The ground state's angular momentum in a quantum ring in a non-uniform field

The Hamiltonian H = (−i∇ − A)² acts on the continuum ring 2/3 < r < 1, with ∂ψ/∂r = 0 at r = 2/3 and ψ = 0 at r = 1. The field is B = 14 + 8r², in the hole too, plus a line of 2/3 flux quanta at the centre, so A_φ = (2/3)/r + 7r + 2r³. Which angular factor e^(imφ) has the lowest level E, and what is E?

Bounds are rounded outwards (lower ones down, upper ones up). Gaps come from the printed numbers.

The enclosed flux is Φ = 2/3 + 7r² + 2r⁴ quanta, and sector m has the potential (m − Φ)²/r². Since 338/81 ≤ Φ ≤ 29/3, any m < 4 or m > 10 has a higher potential everywhere than the nearer of those two, and can't be lowest. Put r = 2/3 + (1/3)x and call the radial function f(x). For f > 0 obeying the boundary conditions, a sector's lowest level lies within the range of Hf/f (Barta). When its numerator and denominator are expanded in x^j(1 − x)^(n − j), with n the larger degree, Hf/f is a weighted mean of the ratios of their coefficients. Numerical solutions suggest separating the sectors at 28.2.

m = 5: Hf = [−(26244 + 26244x + 6561x²)f″ − (13122 + 6561x)f′ + (4489 − 42344x + 84982x² + 68008x³ + 22165x⁴ + 4816x⁵ + 700x⁶ + 64x⁷ + 4x⁸)f]/(2916 + 2916x + 729x²), with f′(0) = 0.
  f = (1 − x)(68 + 68x − 31x² − 39x³ + 21x⁴ + 6x⁵ − 3x⁶), f′ = −198x − 24x² + 240x³ − 75x⁴ − 54x⁵ + 21x⁶,
  Hf/f = (5501564 + 11676352x + 2287833x² − 2630847x³ + 715917x⁴ − 2029119x⁵ − 482781x⁶ + 1103313x⁷ + 413667x⁸ + 1090x⁹ − 25519x¹⁰ − 9060x¹¹ − 1632x¹² − 168x¹³ − 12x¹⁴)/(198288 + 396576x + 157464x² − 154548x³ − 75087x⁴ + 50301x⁵ + 24057x⁶ − 4374x⁷ − 2187x⁸).
The ratios are 5501564/198288 ≈ 27.75, 88698248/3172608 ≈ 27.96, 654722733/23357160 ≈ 28.03, 2938147901/104844780 ≈ 28.02, 8969275814/320524533 ≈ 27.98, 19726479534/705965787 ≈ 27.94, 32260520709/1155394287 ≈ 27.92, 39871874727/1427747958 ≈ 27.93, 37430838666/1339176645 ≈ 27.95, 26561467593/949334418 ≈ 27.98, 14025634866/501049719 ≈ 27.99, 5346456840/191104434 ≈ 27.98, 1392551838/49850478 ≈ 27.93, 222441957/7971615 ≈ 27.90, 16520598/590490 ≈ 27.98, all below 28.2.

m = 4: Hf = [−(26244 + 26244x + 6561x²)f″ − (13122 + 6561x)f′ + (196 + 8848x + 102964x² + 70600x³ + 22489x⁴ + 4816x⁵ + 700x⁶ + 64x⁷ + 4x⁸)f]/(2916 + 2916x + 729x²).
  f = (1 − x)(14 + 14x − 8x² − 7x³ + 5x⁴), f′ = −44x + 3x² + 48x³ − 25x⁴,
  Hf/f = (1157480 + 2855992x + 894578x² − 155123x³ − 401547x⁴ − 859038x⁵ − 82068x⁶ + 167745x⁷ + 74085x⁸ + 18724x⁹ + 3020x¹⁰ + 292x¹¹ + 20x¹²)/(40824 + 81648x + 27702x² − 33534x³ − 11664x⁴ + 9477x⁵ + 3645x⁶).
The ratios are 1157480/40824 ≈ 28.35, 16745752/571536 ≈ 29.30, 108704170/3620214 ≈ 30.03, 420515817/13715406 ≈ 30.66, 1082649636/34612920 ≈ 31.28, 1956895038/61309629 ≈ 31.92, 2546472222/78186708 ≈ 32.57, 2401229529/72377307 ≈ 33.18, 1625253012/48313746 ≈ 33.64, 768001500/22711995 ≈ 33.81, 239811840/7151490 ≈ 33.53, 44334864/1358127 ≈ 32.64, 3674160/118098 ≈ 31.11, all above 28.2.

m = 6: Hf = [−(26244 + 26244x + 6561x²)f″ − (13122 + 6561x)f′ + (21904 − 93536x + 67000x² + 65416x³ + 21841x⁴ + 4816x⁵ + 700x⁶ + 64x⁷ + 4x⁸)f]/(2916 + 2916x + 729x²).
  f = (1 − x)(89 + 89x − 14x² − 60x³ + 4x⁴ + 26x⁵ − 8x⁶), f′ = −206x − 138x² + 256x³ + 110x⁴ − 204x⁵ + 56x⁶,
  Hf/f = (7355720 + 14383756x + 9692564x² − 8204518x³ − 397521x⁴ + 1726073x⁵ − 3507066x⁶ + 1442064x⁷ + 959472x⁸ + 21262x⁹ − 50608x¹⁰ − 20312x¹¹ − 3920x¹² − 408x¹³ − 32x¹⁴)/(259524 + 519048x + 283581x² − 150903x³ − 173502x⁴ + 43740x⁵ + 55404x⁶ − 4374x⁷ − 5832x⁸).
The ratios are 7355720/259524 ≈ 28.34, 117363836/4152384 ≈ 28.26, 866051912/30647889 ≈ 28.26, 3907521298/138204549 ≈ 28.27, 12025891941/425114163 ≈ 28.29, 26689403433/943083243 ≈ 28.30, 44039333988/1555480422 ≈ 28.31, 54884197728/1937364156 ≈ 28.33, 51911561070/1831102200 ≈ 28.35, 37081044432/1307225304 ≈ 28.37, 19691220690/694190979 ≈ 28.37, 7540398378/266090103 ≈ 28.34, 1970336097/69658137 ≈ 28.29, 315218871/11160261 ≈ 28.24, 23396526/826686 ≈ 28.30, all above 28.2.

m = 7: Hf = [−(26244 + 26244x + 6561x²)f″ − (13122 + 6561x)f′ + (52441 − 144728x + 49018x² + 62824x³ + 21517x⁴ + 4816x⁵ + 700x⁶ + 64x⁷ + 4x⁸)f]/(2916 + 2916x + 729x²).
  f = (1 − x)(4 + 4x − 3x³ + x⁴), f′ = −8x − 9x² + 16x³ − 5x⁴,
  Hf/f = (419716 + 628124x + 50186x² − 44566x³ + 659964x⁴ − 186450x⁵ − 117390x⁶ + 1329x⁷ + 7341x⁸ + 2732x⁹ + 508x¹⁰ + 52x¹¹ + 4x¹²)/(11664 + 23328x + 14580x² − 5832x³ − 5832x⁴ + 729x⁵ + 729x⁶).
The ratios are 419716/11664 ≈ 35.98, 5664716/163296 ≈ 34.69, 34660806/1041012 ≈ 33.30, 127341634/3989088 ≈ 31.92, 313917120/10220580 ≈ 30.71, 549207198/18429849 ≈ 29.80, 701862840/23969520 ≈ 29.28, 661979439/22647843 ≈ 29.23, 457888950/15427098 ≈ 29.68, 226386576/7388415 ≈ 30.64, 75770802/2361960 ≈ 32.08, 15362217/452709 ≈ 33.93, 1421550/39366 ≈ 36.11, all above 28.2.

m = 8: Hf = [−(26244 + 26244x + 6561x²)f″ − (13122 + 6561x)f′ + (96100 − 195920x + 31036x² + 60232x³ + 21193x⁴ + 4816x⁵ + 700x⁶ + 64x⁷ + 4x⁸)f]/(2916 + 2916x + 729x²).
  f = (1 − x)(4 + 4x − x² − x³), f′ = −10x + 4x³,
  Hf/f = (646840 + 256820x − 283244x² + 569868x³ + 490584x⁴ + 12768x⁵ − 59361x⁶ − 22953x⁷ − 5244x⁸ − 748x⁹ − 68x¹⁰ − 4x¹¹)/(11664 + 23328x + 11664x² − 2916x³ − 3645x⁴ − 729x⁵).
The ratios are 646840/11664 ≈ 55.46, 7372060/151632 ≈ 48.62, 37861156/886464 ≈ 42.71, 116306172/3076380 ≈ 37.81, 239128344/7041411 ≈ 33.96, 348382944/11159532 ≈ 31.22, 370102095/12492873 ≈ 29.63, 288633618/9875034 ≈ 29.23, 162402246/5398245 ≈ 30.08, 62638596/1942056 ≈ 32.25, 14797971/413343 ≈ 35.80, 1605258/39366 ≈ 40.78, all above 28.2.

m = 9: Hf = [−(26244 + 26244x + 6561x²)f″ − (13122 + 6561x)f′ + (152881 − 247112x + 13054x² + 57640x³ + 20869x⁴ + 4816x⁵ + 700x⁶ + 64x⁷ + 4x⁸)f]/(2916 + 2916x + 729x²).
  f = (1 − x)(4 + 4x − x² − x³), f′ = −10x + 4x³,
  Hf/f = (873964 + 279176x − 616721x² + 481983x³ + 548094x⁴ + 32046x⁵ − 56445x⁶ − 22629x⁷ − 5244x⁸ − 748x⁹ − 68x¹⁰ − 4x¹¹)/(11664 + 23328x + 11664x² − 2916x³ − 3645x⁴ − 729x⁵).
The ratios are 873964/11664 ≈ 74.93, 9892780/151632 ≈ 65.24, 50243059/886464 ≈ 56.68, 151698474/3076380 ≈ 49.31, 304111242/7041411 ≈ 43.19, 427957992/11159532 ≈ 38.35, 435053727/12492873 ≈ 34.82, 322426170/9875034 ≈ 32.65, 172055664/5398245 ≈ 31.87, 63198468/1942056 ≈ 32.54, 14349636/413343 ≈ 34.72, 1513404/39366 ≈ 38.44, all above 28.2.

m = 10: Hf = [−(26244 + 26244x + 6561x²)f″ − (13122 + 6561x)f′ + (222784 − 298304x − 4928x² + 55048x³ + 20545x⁴ + 4816x⁵ + 700x⁶ + 64x⁷ + 4x⁸)f]/(2916 + 2916x + 729x²).
  f = (1 − x)(4 + 4x − x² − x³), f′ = −10x + 4x³,
  Hf/f = (1153576 + 354020x − 963320x² + 380976x³ + 605604x⁴ + 51324x⁵ − 53529x⁶ − 22305x⁷ − 5244x⁸ − 748x⁹ − 68x¹⁰ − 4x¹¹)/(11664 + 23328x + 11664x² − 2916x³ − 3645x⁴ − 729x⁵).
The ratios are 1153576/11664 ≈ 98.90, 13043356/151632 ≈ 86.02, 66023560/886464 ≈ 74.48, 197982036/3076380 ≈ 64.36, 392136372/7041411 ≈ 55.69, 541335312/11159532 ≈ 48.51, 535093587/12492873 ≈ 42.83, 381990330/9875034 ≈ 38.68, 194831082/5398245 ≈ 36.09, 68167332/1942056 ≈ 35.10, 14780475/413343 ≈ 35.76, 1500282/39366 ≈ 38.11, all above 28.2.

So the ground state has m = 5. Polynomials fitted to flatten Hf/f about the numerical energies, checked exactly, for it and for m = 6, which lies about 0.358 higher:
degree | E ≥ | E ≤ | m = 6 level ≥ | ≤ | E's gap/splitting | seconds
3 | 25 | 48 | 24 | 40 | 64 | 0.01
4 | 24 | 38 | 23 | 39 | 39 | 0.02
6 | 27.80 | 28.09 | 28.11 | 28.49 | 0.81 | 0.02
8 | 27.9435 | 27.9505 | 28.299 | 28.311 | 0.020 | 0.03
11 | 27.946948 | 27.946961 | 28.3046667 | 28.3046713 | 3.6e-5 | 0.05
15 | 27.9469544103 | 27.9469544114 | 28.3046689578 | 28.3046689596 | 3.1e-9 | 0.07

The candidate sectors' lowest levels are about 30.970 (m = 4), 27.947 (m = 5), 28.305 (m = 6), 31.980 (m = 7), 38.894 (m = 8), 48.953 (m = 9) and 62.048 (m = 10).

The lowest sector as B is scaled, with the flux line fixed:
factor | m | lower | upper
0.3 | 2 | 26.2158 | 26.2159
0.55 | 3 | 26.6770 | 26.6771
0.85 | 5 | 27.4032 | 27.4033
1 | 5 | 27.9469 | 27.9470
1.1 | 6 | 28.0583 | 28.0584